Chiral XY chain with a biquadratic coupling in the potential (1 − cos x) + 0.2(1 − cos 3x)

An infinite classical chain has planar spins at angles xᵢ, and H = Σ [W(xᵢ₊₁ − xᵢ) + V(xᵢ)], with W(d) = 1 − cos(d − a) + 0.5(1 − cos 2d) and V(x) = (1 − cos x) + 0.2(1 − cos 3x). Bound the least energy per site, E₀, over all configurations and mean twists, for a = 35°, 60°, 95°, 110°, 135° and 165°.

Bounds are rounded outwards (lower ones down, upper ones up) after allowing for numerical error, so even a round value can move by one in the last place. Gaps come from the printed bounds.

Give the link from x to y the energy W(y − x) + (V(x) + V(y))/2 + u(y) − u(x). For any bounded u the last two terms telescope, so the cheapest link bounds E₀ from below. The symmetry (x, y) → (−y, −x) allows an odd u, so take u = Σ bₘ sin mx, with m = 1 to n. A linear program chooses the bₘ, and interval arithmetic on a refined grid, with a bound on the curvature between its points, proves each minimum. By periodicity only |y − x − a| ≤ π matters.

For a = 35°, the trial state, from a search of periodic ones, has every x = 0°. It gives E₀ ≤ 0.18085. With u = 0 a cheapest link runs from about −5° to 5°, and changes sin x by 0.17, which a chain cannot do on average. Percentages are relative to the upper bound.

n | bₘ | lower bound | gap
0 | – | 0.1342 | 26%
1 | 0.59 | 0.18080 | 0.028%

For a = 60°, the trial state has every x = 0°. It gives E₀ ≤ 0.50001, while states with mean steps of 51.4° and 60° lie 109% and 127% higher (such comparisons use unrounded energies, and omit rivals with periods over 7 sites, which can lie closer or slightly lower). With u = 0 a cheapest link runs from about −8° to 8°, and changes sin x by 0.28.

n | bₘ | lower bound | gap
0 | – | 0.383 | 23%
1 | 0.88 | 0.49996 | 0.010%

For a = 95°, the trial state has every x = 0°. It gives E₀ ≤ 1.08716, while states with mean steps of 51.4° and 60° lie 18% and 21% higher. With u = 0 a cheapest link runs from about −11° to 11°, and changes sin x by 0.38.

n | bₘ | lower bound | gap
0 | – | 0.898 | 17%
1 | 0.47 | 1.0347 | 4.8%
2 | 0.50, 0.24 | 1.08710 | 0.0055%

For a = 110°, the trial state has every x = 0°. It gives E₀ ≤ 1.34203, while states with mean steps of 51.4° and 60° lie 4.9% and 5.8% higher. With u = 0 a cheapest link runs from about −12° to 12°, and changes sin x by 0.42.

n | bₘ | lower bound | gap
0 | – | 1.155 | 14%
1 | 0.25 | 1.2421 | 7.4%
2 | 0.256, 0.282 | 1.33898 | 0.23%
3 | 0.2776, 0.2936, 0.0220 | 1.34193 | 0.0075%

For a = 135°, the trial state has 11 relaxed values of x (not listed) and repeats 1800° further on, a mean step of 163.6°. It gives E₀ ≤ 1.36465, while states with mean steps of 154.3° and 180° lie 2.1% and 4.8% higher. With u = 0 a cheapest link runs from about −127° to 26°, and changes sin x by 1.2.

n | bₘ | lower bound | gap
0 | – | 1.192 | 13%
1 | 0.08 | 1.2843 | 5.9%
2 | 0.072, −0.040 | 1.2874 | 5.7%
3 | 0.075, −0.055, 0.033 | 1.3358 | 2.1%
5 | not listed | 1.3534 | 0.82%
8 | not listed | 1.36280 | 0.14%

For a = 165°, the trial state takes x = 33.1°, 224.3° and repeats 360° further on, a mean step of 180°. It gives E₀ ≤ 1.17728, while states with mean steps of 154.3° and 144° lie 11% and 16% higher. With u = 0 a cheapest link runs from about −133° to 31°, and changes sin x by 1.2.

n | bₘ | lower bound | gap
0 | – | 1.1160 | 5.2%
1 | 0.037 | 1.1594 | 1.5%
2 | 0.032, −0.066 | 1.1632 | 1.2%
3 | 0.0321, −0.0742, 0.0026 | 1.16784 | 0.80%
5 | not listed | 1.17647 | 0.069%

The lower bounds took 5 s.